A quantum dot of 20 unit cubes in three layers

Layer 1:
· · · ·
· · · ·
A B C ·
D E · ·

Layer 2:
· F G H
· I J K
L M N ·
· · · ·

Layer 3:
· O · ·
· P Q ·
· R S ·
· T · ·

Layers are stacked along z, with x to the right and y up the page. Bound the lowest eigenvalue λ of the continuum −∇² in the union of A to T, with ψ = 0 on its surface. How much does λ rise when one cube is removed?

Bounds, including those on each rise, are rounded outwards (lower ones down, upper ones up). Gaps and rises come from the printed bounds.

Enlarging the dot lowers λ, so the enclosing 4×4×3 box gives λ ≥ π²(1/16 + 1/16 + 1/9) ≥ 2.330. The ball of the same volume 20, with a radius just under 1.6839, lies lower too (Faber–Krahn), so λ ≥ π²/1.6839² ≥ 3.480. Along a wall-to-wall chord of length ℓ, the kinetic energy is at least π²/ℓ² per unit probability. Summed over the axis-parallel chords through a point, 1/ℓ² is 1/9 + 1/9 + 1/9 = 1/3 in M and N; 1/16 + 1/9 + 1/4 = 61/144 in R; 1/9 + 1/9 + 1/4 = 17/36 in B, F, I and J; 1/16 + 1/4 + 1/4 = 9/16 in P; 1/9 + 1/4 + 1/4 = 11/18 in A and S; 1/4 + 1/4 + 1/4 = 3/4 in Q; and no less in C, D, E, G, H, K, L, O and T. So λ ≥ π²/3 ≥ 3.289.

A plane section, which costs at least its own lowest level (certified separately), can replace two of the chords. Each cube then pays for its section and for the chord normal to it.

normal | sections and their lower bounds | a cheapest cube | λ ≥
x | BEFIMOPRT 3.40; CGJNQS 4.47; ADL 9.58; HK 12.33 | B: 3.40 + π²/9 | 4.49
y | ABCLMNRS 2.72; IJKPQ 4.69; FGHO 9.35; DE 12.33; T 19.73 | R: 2.72 + π²/16 | 3.33
z | FGHIJKLMN 2.68; OPQRST 4.48; ABCDE 4.69 | M: 2.68 + π²/9 | 3.77

The inscribed 2×2×2 box IJMNPQRS gives λ ≤ 3π²/4 ≤ 7.403. A better trial state mixes the normalized ground states of four boxes, each extended by zero: u₁ on IJMNPQRS (2×2×2, level 7.403), u₂ on ABCLMN (3×1×2, level 13.44), u₃ on FGHIJK (3×2×1, level 13.44) and u₄ on FIMOPR (1×3×2, level 13.44). Where they overlap, (∫uᵢuⱼ, ∫∇uᵢ·∇uⱼ) is (0.154, 0.170) for u₁u₂ and u₁u₃; (0.486, 2.94) for u₁u₄; (0.0816, −0.0223) for u₂u₄; (0.174, 0.812) for u₃u₄. These are rounded to the safe side, and ψ = 10u₁ + 2u₂ + 2u₃ + u₄ has ∫ψ² ≥ 132.0624 and ∫|∇ψ|² ≤ 936.8188, so λ ≤ 7.094.

Hersch's method gives each shared face its own number p, and adds p∫ψ² over that face to the energy on one side and −p∫ψ² on the other, which changes nothing in total. Each cube then separates into intervals with these Robin coefficients at their ends (∞ at walls), and λ is at least the lowest cube's level. The table gives each interval's two coefficients and its ground state, with rounded constants and coordinates measured within the cube, and adds up the exact levels, each rounded down.

cube | x ends: ground state | y | z | level ≥
A | (∞, −1.1): sinh(0.553x) | (1.9, ∞): sin(2.27(1−y)) | (∞, −0.5): sin(1.17z) | −0.31 + 5.14 + 1.35 = 6.18
B | (1.1, 0.7): cos(1.24x − 0.73) | (2.8, ∞): sin(2.43(1−y)) | (∞, −1.4): sinh(1.14z) | 1.53 + 5.89 − 1.31 = 6.11
C | (−0.7, ∞): sin(0.921(1−x)) | (∞, ∞): sin(πy) | (∞, −2.2): sinh(2.14z) | 0.84 + 9.86 − 4.58 = 6.12
D | (∞, −1.2): sinh(0.790x) | (∞, −1.9): sinh(1.80y) | (∞, ∞): sin(πz) | −0.63 − 3.24 + 9.86 = 5.99
E | (1.2, ∞): sin(2.09(1−x)) | (∞, −2.8): sinh(2.78y) | (∞, ∞): sin(πz) | 4.37 − 7.72 + 9.86 = 6.51
F | (∞, 0.6): sin(1.88x) | (−1.4, ∞): sinh(1.14(1−y)) | (∞, 0.8): sin(1.96z) | 3.53 − 1.31 + 3.83 = 6.05
G | (−0.6, 1.3): sinh(0.255(1−x) + 0.20) | (−2, ∞): sinh(1.92(1−y)) | (∞, ∞): sin(πz) | −0.07 − 3.67 + 9.86 = 6.12
H | (−1.3, ∞): sinh(0.978(1−x)) | (−1.8, ∞): sinh(1.68(1−y)) | (∞, ∞): sin(πz) | −0.96 − 2.82 + 9.86 = 6.08
I | (∞, 0.1): sin(1.63x) | (−0.4, 1.4): sin(0.573(1−y) + 0.39) | (∞, 0.3): sin(1.74z) | 2.66 + 0.32 + 3.03 = 6.01
J | (−0.1, 3): sin(1.12(1−x) + 0.36) | (0, 2): cos(1.08y) | (∞, 0.6): sin(1.88z) | 1.26 + 1.15 + 3.53 = 5.94
K | (−3, ∞): sinh(2.98(1−x)) | (∞, 1.8): sin(2.25y) | (∞, ∞): sin(πz) | −8.91 + 5.04 + 9.86 = 5.99
L | (∞, −2.7): sinh(2.67x) | (∞, ∞): sin(πy) | (0.5, ∞): sin(1.84(1−z)) | −7.16 + 9.86 + 3.37 = 6.07
M | (2.7, 0.1): sin(1.23x + 0.43) | (∞, 0.4): sin(1.79y) | (1.4, 0.3): cos(1.14z − 0.89) | 1.50 + 3.20 + 1.30 = 6.00
N | (−0.1, ∞): sin(1.50(1−x)) | (∞, 0): sin(πy/2) | (2.2, 0.1): sin(1.17z + 0.49) | 2.26 + 2.46 + 1.36 = 6.08
O | (∞, ∞): sin(πx) | (−2.1, ∞): sinh(2.03(1−y)) | (−0.8, ∞): sin(0.759(1−z)) | 9.86 − 4.12 + 0.57 = 6.31
P | (∞, 0.2): sin(1.69x) | (0.1, 2.1): sin(1.15(1−y) + 0.50) | (−0.3, ∞): sin(1.35(1−z)) | 2.85 + 1.33 + 1.82 = 6.00
Q | (−0.2, ∞): sin(1.43(1−x)) | (0.3, ∞): sin(1.74(1−y)) | (−0.6, ∞): sin(1.05(1−z)) | 2.05 + 3.03 + 1.10 = 6.18
R | (∞, 0.2): sin(1.69x) | (3.7, −0.1): sin(1.18y + 0.31) | (−0.3, ∞): sin(1.35(1−z)) | 2.85 + 1.38 + 1.82 = 6.05
S | (−0.2, ∞): sin(1.43(1−x)) | (∞, −0.3): sin(1.35y) | (−0.1, ∞): sin(1.50(1−z)) | 2.05 + 1.82 + 2.26 = 6.13
T | (∞, ∞): sin(πx) | (∞, −3.7): sinh(3.70y) | (∞, ∞): sin(πz) | 9.86 − 13.66 + 9.86 = 6.06

Hence λ ≥ 5.94, set by J, which beats the planes' 4.49. Subdividing tightens this. Each row below uses the optimal p on its grid for the lower bound, and Rayleigh–Ritz with piecewise triquadratic functions for the upper one. Graded parts grow as 1:3:5 from both ends.

parts per side | numbers p | functions | lower | upper | gap/upper | time
1 | 30 | 63 | 6.05 | 6.71 | 9.8% | 10 ms
2 equal | 360 | 847 | 6.25 | 6.59 | 5.2% | 70 ms
4 equal | 3360 | 8415 | 6.39 | 6.55 | 2.4% | 1.0 s
4 graded | 3360 | 8415 | 6.43 | 6.54 | 1.7% | 1.1 s
6 graded | 11880 | 30383 | 6.477 | 6.532 | 0.84% | 11 s

Removing a cube can only raise λ. The same method encloses the new level, here for seven of the cubes, favouring the well-occupied ones, beside the (uncertified) probability that each held before. Rises are measured from [6.477, 6.532].

removed | probability | lower | upper | rise
G | 0.8% | 6.656 | 6.752 | 1.8% to 4.3%
I | 15% | 9.51 | 9.83 | 45% to 52%
J | 15% | 9.16 | 9.47 | 40% to 47%
M | 14% | 8.67 | 8.99 | 32% to 39%
P | 12% | 8.66 | 8.98 | 32% to 39%
Q | 10% | 8.54 | 8.84 | 30% to 37%
S | 8.4% | 8.14 | 8.44 | 24% to 31%